Weighted clusters for the transverse-field Ising antiferromagnet on the triangle-decorated dice lattice, J = (1, 1, 1), h = 0.8

Spins 1/2 with Pauli matrices X, Y, Z sit on the infinite dice lattice with an extra site joined to both ends of every bond. Its 2D cell has nine sites (A, B1, B2, C1 to C6), and B1(1,0) is B1 shifted by (1,0) cells. Each cell's 18 bonds form three symmetry classes:
class 1, J₁ = 1: A–B1, A–B1(1,0), A–B1(0,1), A–B2, A–B2(−1,0), A–B2(0,−1) (original bonds, making a connected net)
class 2, J₂ = 1: B1–C1, B1–C3(0,−1), B1–C4, B2–C2, B2–C5, B2–C6(0,1) (making three-arm stars)
class 3, J₃ = 1: A–C1(1,0), A–C2, A–C3, A–C4, A–C5(−1,0), A–C6 (making six-arm stars)
H = Σ J ZᵢZⱼ − h Σ Xᵢ counts each bond once, with h = 0.8. Bound the ground-state energy per site, e.

Bounds are rounded outwards (lower ones down, upper ones up). Unless stated otherwise, gaps and percentages come from the printed numbers.

Let z₁, z₂, z₃ be the means of ⟨ZZ⟩ over each class and x(A), x(B), x(C) those of ⟨X⟩ over each letter's sites. Then e = (2/3)z₁ + (2/3)z₂ + (2/3)z₃ − (4/45)x(A) − (8/45)x(B) − (8/15)x(C). A site's X term anticommutes with its half of its bonds, of norm 6 at an A site, 3 at a B site and 1 at a C site. Their squares add, so e ≥ −(1/9)√(0.8² + 6²) − (2/9)√(0.8² + 3²) − (2/3)√(0.8² + 1²) ≥ −2.2163.

Any state bounds e from above. These repeat a unit along the given cell vectors, perhaps with commuting or disjoint gates on top, so that interval arithmetic can evaluate them on the infinite lattice.
optimized unit | repeated by | e ≤
nine unentangled spins | (1,0) (0,1) | −1.2296
nine spins with 18 commuting gates exp(−iθSᶻSᶻ), one a bond, in local axes | (1,0) (0,1) | −1.2394
one 16-site, two 4-site and three 1-site clusters | (1,1) (1,−2) | −1.2393
one 16-site and one 11-site cluster joined by five 4-site and one 3-site gate | (1,0) (1,−3) | −1.2435

For Anderson's cluster bound, spread one cell's total couplings, 6 for z₁, 6 for z₂, 6 for z₃, −0.8 for x(A), −1.6 for x(B) and −4.8 for x(C), over the matching terms in a cluster, to make an operator W. Averaged over its symmetry copies, ⟨W⟩ = 9e in the ground state, so e ≥ λ/9 for its lowest eigenvalue λ. The weights can be tuned, and other terms added with weights that cancel over equivalent places, since neither changes that average. These are six of 49 clusters tried with tuned weights, each the best trade-off of bound and simplicity in its size range, except III, picked as a weaker contrast:
I, B1 with four of its six neighbours: B1, C1, C3(0,−1), A(−1,0), A(0,−1)
II, B1 with its six neighbours: B1, C1, C4, C3(0,−1), A, A(−1,0), A(0,−1)
III, C1 with its two neighbours and four further sites: C1, A(−1,0), B1, C3(−1,0), C4(−1,0), B1(−1,0), B1(−1,1)
IV, C1 with its two neighbours and six further sites: C1, A(−1,0), B1, C5(−2,0), B2(−2,0), C4, C3(0,−1), A, A(0,−1)
V, B1 with its six neighbours and four further sites: B1, C4, A, C1, C3(0,−1), A(−1,0), A(0,−1), B2(−1,0), B2(0,−1), C6, C5(−1,0)
VI, a class-1 square with eight of its 24 neighbours: A, B1, A(−1,0), B2(−1,0), C3(0,−1), C6(−1,1), A(0,−1), A(−1,1), C1, C4, C2(−1,0), C5(−1,0)

The table has certified lower bounds on e, with the number of free weights in brackets. The gap is from a row's best bound to the best trial state's energy, relative to that energy's magnitude, 1.2435.
cluster | sites | bonds by class | equal weights | tuned weights | added pair terms | added three-site terms | gap | seconds
I | 5 | 2+2+2 | −1.2703 | none free | none free | none free | 2.2% | <0.1
II | 7 | 3+3+3 | −1.2568 | none free | none free | none free | 1.1% | <0.1
III | 7 | 3+3+3 | −1.2705 | none free | none free | none free | 2.2% | <0.1
IV | 9 | 4+4+4 | −1.2726 | −1.2535 (10) | −1.2511 (37) | −1.2510 (150) | 0.60% | 16
V | 11 | 7+5+5 | −1.2870 | −1.2517 (11) | −1.2480 (46) | not run | 0.36% | 5
VI | 12 | 6+6+6 | −1.2537 | −1.2502 (5) | −1.2497 (23) | not run | 0.50% | 3
On V, tuned weights close 81% of the gap from −1.2870 and added pair terms 8.5%.

Number the sites of IV from 1 to 9. Each row's terms share its weight evenly.
for | terms | equal weight | mean in a ground state of that W | tuned weight
z₁ | 2–3 | 1.5 | −0.822 | 2
z₁ | 2–5 | 1.5 | −0.538 | 0.4
z₁ | 3–8, 3–9 | 3 | −0.787 | 3.6
z₂ | 1–3 | 1.5 | −0.047 | 1.7
z₂ | 3–6, 3–7 | 3 | −0.072 | 3.7
z₂ | 4–5 | 1.5 | −0.095 | 0.6
z₃ | 1–2 | 1.5 | −0.093 | 1.7
z₃ | 2–4 | 1.5 | −0.286 | 0.6
z₃ | 6–8, 7–9 | 3 | −0.098 | 3.7
x(A) | 2 | −4/15 | 0.343 | −0.4
x(A) | 8, 9 | −8/15 | 0.487 | −0.4
x(B) | 3 | −0.8 | 0.343 | −1.6
x(B) | 5 | −0.8 | 0.766 | 0
x(C) | 1 | −1.2 | 0.964 | −1.1
x(C) | 4 | −1.2 | 0.893 | −0.7
x(C) | 6, 7 | −2.4 | 0.956 | −3
Equal weights let z₁ be −0.822 on 2–3 but −0.538 on the equivalent 2–5. Tuning gives these two terms the weights 2.0 and 0.40, and both means become −0.772 in a mixture of the tuned W's lowest states. With these rounded weights, interval Cholesky factorization proves W ≥ −11.2856, so e ≥ −1.2540. The table's −1.2535 comes from a separate certificate, with the weights tuned to seven decimals.

That optimum still tells apart operators that the lattice makes equivalent. Added terms equalize the sets (a), (b) and (c) in turn, each the best of up to four tried, using five of the 27 further free weights.
set | added terms | mean just before its turn | weight
(a) | Y₁Y₂ | 0.209 | 0.007
(a) | Y₂Y₄ | 0.144 | −0.289
(a) | Y₆Y₈, Y₇Y₉ | 0.223 | 0.282
(b) | Z₂Z₈, Z₂Z₉ | 0.806 | −0.415
(b) | Z₈Z₉ | 0.839 | 0.415
(c) | Y₂Y₃ | 0.122 | 0.07
(c) | Y₂Y₅ | 0.070 | −0.13
(c) | Y₃Y₈, Y₃Y₉ | 0.118 | 0.06
The 16 earlier weights are now 2.287, 0.005, 3.708, 1.543, 4.473, −0.016, 1.502, −0.011, 4.509, −0.599, −0.201, −1.596, −0.004, −0.337, −0.093, −4.37. With this rounding, W ≥ −11.2614, so e ≥ −1.2513, a gain of 0.0027. With unrounded weights, the three steps bring 48.7%, 32.8% and 18.5% of the gain. The table's −1.2511 comes from a separate certificate, with all 37 free weights tuned to seven decimals.

The best lower bound is the table's entry for V with added pair terms, whose certificate isn't printed. So −1.2480 ≤ e ≤ −1.2435, which is 0.0139 to 0.0184 below the unentangled state's −1.2296.
uncertified mean | optimum of cluster V | best trial state | difference × coefficient in e
z₁ | −0.8156 | −0.8636 | −0.0320
z₂ | −0.0203 | 0.0054 | 0.0171
z₃ | −0.1091 | −0.0932 | 0.0106
x(A) | 0.2735 | 0.1697 | 0.0092
x(B) | 0.4254 | 0.3995 | 0.0046
x(C) | 0.9711 | 0.9811 | −0.0053
The last column adds up to 0.0042, which differs from cluster V's gap of 0.0045 owing to rounding.

Retuning cluster V, without added terms, at other values of h gives these bounds, beside some of its uncertified means:
h | e ≥ | x(A) | x(B) | x(C)
0.2 | −0.8056 | 0.13 | 0.20 | 0.97
0.4 | −0.9497 | 0.20 | 0.29 | 0.97
0.6 | −1.0984 | 0.26 | 0.37 | 0.97
1 | −1.4095 | 0.40 | 0.52 | 0.96
1.2 | −1.5718 | 0.47 | 0.59 | 0.96
1.6 | −1.9091 | 0.61 | 0.70 | 0.96
Used as a trial state at another h, the original ground state has energy e + (−(1/9)x(A) − (2/9)x(B) − (2/3)x(C))(h − 0.8), which can't be below that row's bound. Since e ≤ −1.2435, h = 1.2 gives (1/9)x(A) + (2/9)x(B) + (2/3)x(C) ≤ (−1.5718 + 1.2435)/(−0.4) ≤ 0.821 and h = 0.4 gives (1/9)x(A) + (2/9)x(B) + (2/3)x(C) ≥ (−0.9497 + 1.2435)/0.4 ≥ 0.734.